A one-dimensional mixture of three Bose gases and two Fermi gases with contact repulsion

Spinless particles fill an infinite line, with ħ = 1, total density 1 and pair potentials λc δ(x − x′). We bound the ground-state energy per particle, E, at λ = 0.02, 0.2, 1 and 5.

Species | Density | Mass | c with A | c with B | c with C | c with D | c with E
A (boson) | 0.2 | 1 | 2 | 2 | 2 | 2 | 2
B (boson) | 0.2 | 1.25 | 2 | 4 | 2 | 3 | 4
C (boson) | 0.3 | 4 | 2 | 2 | 5 | 5 | 3
D (fermion) | 0.2 | 2 | 2 | 3 | 5 | – | 4
E (fermion) | 0.1 | 2 | 2 | 4 | 3 | 4 | –

Bounds on E and e(γ) are rounded outwards (lower ones down, upper ones up). Gaps come from the printed numbers.

A Lieb–Liniger gas of density n, inverse mass μ and coupling g has the energy density μn³e(γ)/2, with γ = g/(μn). Here e rises from γ at weak coupling to π²/3, and is enclosed from its integral equation, at the unrounded γ. The lowest state of any symmetry is bosonic, so this is a lower bound for any set of species that share μ and g. Split H into such pieces, where the μ's of those that hold a species add to at most its 1/mass, and the g's of those that hold a pair to at most its λc. The pieces' energies add to a lower bound. Like fermions never meet, so their coupling counts as ∞.

λ | Piece | n | μ | g | γ | e(γ) ≥ | Energy
0.02 | ABCDE | 1 | 0.13 | 0.04 | 0.308 | 0.2413 | 0.01568
0.02 | BDE | 0.5 | 0.028 | 0.02 | 1.43 | 0.8327 | 0.00146
0.02 | CDE | 0.6 | 0.035 | 0.02 | 0.952 | 0.6156 | 0.00233
0.02 | BE | 0.3 | 0.08 | 0.02 | 0.833 | 0.5547 | 0.00060
0.02 | CD | 0.5 | 0.06 | 0.04 | 1.33 | 0.7923 | 0.00297
0.02 | D | 0.2 | 0.247 | ∞ | ∞ | 3.289 | 0.00325
0.02 | E | 0.1 | 0.227 | ∞ | ∞ | 3.289 | 0.00037
So E ≥ 0.0266.
0.2 | ABCDE | 1 | 0.2 | 0.4 | 2.00 | 1.050 | 0.1050
0.2 | BDE | 0.5 | 0.18 | 0.2 | 2.22 | 1.124 | 0.0126
0.2 | CDE | 0.6 | 0.032 | 0.2 | 10.4 | 2.339 | 0.0081
0.2 | BE | 0.3 | 0.0865 | 0.11 | 4.24 | 1.632 | 0.0019
0.2 | CD | 0.5 | 0.018 | 0.4 | 44.4 | 3.013 | 0.0034
0.2 | B | 0.2 | 0.3335 | 0.09 | 1.35 | 0.7992 | 0.0011
0.2 | D | 0.2 | 0.07 | ∞ | ∞ | 3.289 | 0.0009
0.2 | E | 0.1 | 0.0015 | ∞ | ∞ | 3.289 | 2×10⁻⁶
So E ≥ 0.133. Unused coupling: BE 0.09.
1 | ABCDE | 1 | 0.25 | 1.74 | 6.96 | 2.037 | 0.2546
1 | ABDE | 0.7 | 0.11 | 0.259 | 3.36 | 1.443 | 0.0272
1 | BDE | 0.5 | 0.14 | 1 | 14.3 | 2.543 | 0.0223
1 | A | 0.2 | 0.64 | 0.001 | 0.00781 | 0.007523 | 0.00002
1 | B | 0.2 | 0.3 | 1.001 | 16.7 | 2.631 | 0.0032
So E ≥ 0.307. Unused coupling: AB 0.001, AC 0.26, AD 0.001, AE 0.001, BC 0.26, BD 0.001, BE 1.001, CC 3.26, CD 3.26, CE 1.26, DE 1.001.
5 | ABCDE | 1 | 0.25 | 6.3 | 25.2 | 2.826 | 0.3533
5 | ABDE | 0.7 | 0.25 | 2.8 | 16.0 | 2.608 | 0.1118
5 | AB | 0.4 | 0.3 | 0.895 | 7.46 | 2.092 | 0.0201
5 | A | 0.2 | 0.2 | 0.005 | 0.125 | 0.1072 | 0.0001
So E ≥ 0.485. Unused coupling: AB 0.005, AC 3.7, AD 0.9, AE 0.9, BB 10.005, BC 3.7, BD 5.9, BE 10.9, CC 18.7, CD 18.7, CE 8.7, DE 10.9.

From above, a group of species shares one Lieb–Liniger wavefunction, with μ averaged over its particles and g over its pairs. Groups that overlap are independent, and add the mean field λc n n′ for each two of their species. Separate domains divide the line; n is then the density inside one, and its energy is weighted by its share.

λ | Group | Domain (share) | n | μ | g | γ | e(γ) ≤ | Energy
0.02 | AB | 1 (1) | 0.4 | 0.9 | 0.05 | 0.139 | 0.1182 | 0.00340
0.02 | C | 1 (1) | 0.3 | 0.25 | 0.1 | 1.33 | 0.7925 | 0.00267
0.02 | D | 1 (1) | 0.2 | 0.5 | ∞ | ∞ | 3.290 | 0.00658
0.02 | E | 1 (1) | 0.1 | 0.5 | ∞ | ∞ | 3.290 | 0.00082
Mean field adds 0.02060, so E ≤ 0.0341.
0.2 | A | 1 (0.53) | 20/53 | 1 | 0.4 | 1.06 | 0.6683 | 0.0095
0.2 | D | 1 (0.53) | 20/53 | 0.5 | ∞ | ∞ | 3.290 | 0.0234
0.2 | E | 1 (0.53) | 10/53 | 0.5 | ∞ | ∞ | 3.290 | 0.0029
0.2 | B | 2 (0.47) | 20/47 | 0.8 | 0.8 | 2.35 | 1.166 | 0.0169
0.2 | C | 2 (0.47) | 30/47 | 0.25 | 1 | 6.27 | 1.954 | 0.0299
Mean field adds 0.1265, so E ≤ 0.210.
1 | AB | 1 (0.38) | 20/19 | 0.9 | 2.5 | 2.64 | 1.253 | 0.2499
1 | C | 2 (0.26) | 15/13 | 0.25 | 5 | 17.3 | 2.653 | 0.1325
1 | D | 3 (0.24) | 5/6 | 0.5 | ∞ | ∞ | 3.290 | 0.1142
1 | E | 4 (0.12) | 5/6 | 0.5 | ∞ | ∞ | 3.290 | 0.0571
So E ≤ 0.554.
5 | AB | 1 (0.45) | 8/9 | 0.9 | 12.5 | 15.6 | 2.596 | 0.3692
5 | C | 2 (0.24) | 1.25 | 0.25 | 25 | 80.0 | 3.132 | 0.1835
5 | DE | 3 (0.31) | 30/31 | 0.5 | ∞ | ∞ | 3.290 | 0.2311
So E ≤ 0.784.

Method | λ = 0.02 | λ = 0.2 | λ = 1 | λ = 5
E ≥, pieces of one species (0.04 s per λ) | 0.0119 | 0.025 | 0.036 | 0.040
E ≥, pieces of up to two species (0.2 s) | 0.0175 | 0.065 | 0.114 | 0.144
E ≥, pieces of up to three species (0.4 s) | 0.0226 | 0.102 | 0.200 | 0.280
E ≥, pieces of up to four species (0.4 s) | 0.0251 | 0.120 | 0.263 | 0.410
E ≥, pieces of up to five species (0.4 s) | 0.0266 | 0.133 | 0.307 | 0.485
E ≤, all independent | 0.0342 | 0.248 | 1.147 | 5.591
E ≤, one group | 0.9623 | 0.963 | 0.963 | 0.963
E ≤, all apart | 0.0979 | 0.299 | 0.566 | 0.786
E ≤, best grouping | 0.0341 | 0.210 | 0.554 | 0.784
best gap/upper bound | 22% | 37% | 45% | 38%